Particular solutions in a notched heptagon

The vertices are A(0, 0), B(1, 0), C(5, 1), D(5, 4), E(1, 4), F(0, 3) and G(4, 2), anticlockwise. Enclose the lowest eigenvalues of the continuum −∇² with hard walls.

Bounds are rounded outwards (lower ones down, upper ones up), and the relative error ε is rounded up.

In polar coordinates about a corner, with θ = 0 on the next side and continuous across the polygon, write [ν] = J_ν(1.93r) sin νθ. If ν is a multiple of 180°/angle, this vanishes on both adjacent sides. The sum u of the terms below solves −∇²u = 1.93²u exactly, and is fitted to be small on the walls. Every fit starts from an accurate finite-element estimate of the level.

corner | angle | terms | r, θ at (3.8, 3) | value there
A | 26.57° | 0.38[6.776] | 4.841, 38.3° | −0.104
B | 165.96° | −0.65[1.085] + 0.53[2.169] + 1.19[3.254] | 4.104, 32.9° | −0.471
C | 104.04° | −0.25[1.730] + 1.87[3.460] | 2.332, 31.0° | 0.716
D | 90° | 0.12[2] | 1.562, 39.8° | 0.057
E | 135° | −0.55[4/3] + 0.13[8/3] | 2.973, 115.3° | 0.073
F | 59.04° | 0.34[3.049] | 3.800, 14.0° | −0.051
G | 319.40° | 0.76[0.564] − 0.6[1.127] + 0.41[1.691] − 0.5[2.254] + 0.3[2.818] − 0.39[3.381] + 0.34[3.945] | 1.020, 254.7° | 0.783

side | u at its midpoint, corner by corner | proved bound on its size along the side
AB | 0.0441 − 8×10⁻⁶ − 0.0718 + 0.0224 + 0.0108 ≈ 0.0055 | 0.016
BC | 0.048 − 0.017 − 0.031 + 0.085 − 0.111 = −0.026 | 0.053
CD | −0.238 − 0.022 − 0.005 + 0.278 = 0.013 | 0.053
DE | −0.253 + 0.048 + 0.034 + 0.139 = −0.032 | 0.053
EF | −0.023 + 0.113 + 0.040 + 0.002 − 0.103 = 0.029 | 0.033
FG | −0.014 + 0.238 − 0.084 − 0.029 − 0.189 = −0.078 | 0.080
GA | 0.296 − 0.397 − 0.007 + 0.174 − 0.095 = −0.029 | 0.054

On the disc of radius 0.9 about (3.8, 3), the angular mean of u is 1.003 J₀(1.93r), whose square integrates to 1.003²π×0.9²(J₀² + J₁²), with J₀ = 0.377 and J₁ = 0.580 at the rim. So ‖u‖ ≥ 1.10. Then ε = (wall maximum)√area/‖u‖ ≤ 0.080√11.5/1.10 ≤ 0.25, and Moler–Payne puts a level between 1.93²/(1 ± ε), in [2.97, 4.97]. It is λ₁, since finite elements prove λ₂ ≥ 5.63. Longer sums, with the wavenumber refitted, give:

terms | relative error ε | lower | upper | time
24 | 0.034 | 3.58 | 3.84 | 0.5 s
32 | 0.011 | 3.667 | 3.750 | 0.7 s
40 | 0.0031 | 3.696 | 3.720 | 0.8 s
48 | 0.0013 | 3.7035 | 3.7132 | 0.9 s

With one corner left out and all 40 terms placed at the others, ε is useless without G (ν = 0.564), 0.014 without E (ν = 4/3), 0.0074 without C (ν = 1.730), 0.0030 without A (ν = 6.776), 0.0029 without D (ν = 2), 0.0023 without F (ν = 3.049) and 0.0021 without B (ν = 1.085).

Higher levels are enclosed in the same way, and numbered by finite-element bounds on their neighbours.

level | the one before ≤ | the next ≥ | ε, 48 terms | enclosure
2 | 3.71 | 7.67 | 0.0011 | 5.704 to 5.717
3 | 5.72 | 8.63 | 0.0052 | 7.818 to 7.901
4 | 7.86 | 10.9 | 0.0013 | 8.780 to 8.804